Random isotopes in a harmonic square tube: the zero-point energy

Atoms of mass 1 on the infinite square tube (four legs, joined by a ring of rungs at every step) have one displacement x each. A site has 2 leg bonds and 2 rung bonds. A bond costs ½K(x_i − x_j)², with K = 1 (leg) and 1 (rung). Independently, with probability 2/3, each atom has its mass multiplied by 1/4.
Bound the quantum ground-state energy per atom, e, with ħ = 1.

Bounds and ranges, including those in percent, are rounded outwards (lower ends down, upper ends up). Gaps and other percentages come from the printed bounds.

Let ξ = 1 or 4 be the factor on an atom's inverse mass, so that ξ_k = ⟨ξᵏ⟩ = 3, 11, 43, 171, 683. With D the force-constant matrix in mass-weighted coordinates, e = ½ tr √D per atom. This is 0.95481 to 0.95484 if every ξ = 1, and 1.90962 to 1.90968 if every ξ = 4. It is jointly concave in the ξ's and, as a trace norm, jointly convex in their square roots. By Jensen's inequality, the uniform crystal with ξ = 3 gives e ≤ 1.6539, and that with ξ = 25/9 = ⟨√ξ⟩² gives e ≥ 1.5913. The latter is also the energy of two pure domains, up to rounding.

At most μ₀ = 1 mode per atom can have ω > 0. The moments μ_k = tr Dᵏ per atom are sums over closed walks on the atoms. Staying has the weight 4/m, and stepping along a bond −K/m. Using one atom j times brings a factor ξ_j:
μ₁ = 4ξ₁ = 12
μ₂ = 16ξ₂ + 4ξ₁² = 212
μ₃ = 64ξ₃ + 48ξ₁ξ₂ = 4336
μ₄ = 256ξ₄ + 256ξ₁ξ₃ + 132ξ₂² + 24ξ₁²ξ₂ + 10ξ₁⁴ = 95958
μ₅ = 1024ξ₅ + 1280ξ₁ξ₄ + 1360ξ₂ξ₃ + 240ξ₁²ξ₃ + 240ξ₁ξ₂² + 200ξ₁³ξ₂ = 2238712

Now 2e sums ω over the modes, and μ_k sums ω²ᵏ. By Hölder's inequality, e ≤ ½√(μ₀μ₁) ≤ 1.7321 and e ≥ ½√(μ₁³/μ₂) ≥ 1.4274. Polynomials that are nonnegative for ω ≥ 0 and have no odd power beyond ω, summed over the modes, do better:
(ω − 2)²(ω − 5)²(ω² + 14ω + 59) = ω⁶ − 68ω⁴ + 2211ω² − 6860ω + 5900 ≥ 0, so 13720e ≤ 5900μ₀ + 2211μ₁ − 68μ₂ + μ₃, or e ≤ 1.6292.
ω(ω − 3)²(ω − 5)²(79ω³ + 1264ω² + 7201ω + 15360) = 79ω⁸ − 5597ω⁶ + 145549ω⁴ − 2066175ω² + 3456000ω ≥ 0, so 6912000e ≥ 2066175μ₁ − 145549μ₂ + 5597μ₃ − 79μ₄, or e ≥ 1.5372.

Such polynomials with n double roots need the moments up to μ_2n, and the best roots are Gauss nodes. The moments are exact, from an expansion in the fluctuations of ξ with the listed number of terms.
n | μ_2n/μ_(2n−1) | terms | e ≥ | e ≤ | gap/upper bound | seconds from n − 1 to n
2 | 22.1 | 219 | 1.538 | 1.624 | 5.3% | 0.002
3 | 24.3 | 1142 | 1.573 | 1.608 | 2.2% | 0.003
4 | 25.6 | 5403 | 1.5850 | 1.6030 | 1.1% | 0.007
5 | 26.6 | 23944 | 1.5887 | 1.6005 | 0.74% | 0.03
6 | 27.2 | 102046 | 1.5907 | 1.5989 | 0.51% | 0.1
8 | 28.0 | 1682432 | 1.5929 | 1.5975 | 0.29% | 4
In all, 1.5929 ≤ e ≤ 1.5975.

The random mixture lies 0.09% to 0.39% above two pure domains, so zero-point motion strictly favours demixing. At other probabilities, with n = 7 or the domains for the lower bound:
probability | μ₁ | μ₂ | e ≥ | e ≤ | excess over domains
0.1 | 5.2 | 46.76 | 1.0502 (domains) | 1.0541 | at most 0.37%
0.25 | 7 | 88.25 | 1.1935 (domains) | 1.1992 | at most 0.48%
0.5 | 10 | 161 | 1.4330 | 1.4394 | 0.05% to 0.51%
0.75 | 13 | 238.25 | 1.6712 | 1.6769 | 0.01% to 0.36%
0.9 | 14.8 | 286.76 | 1.8141 (domains) | 1.8179 | at most 0.21%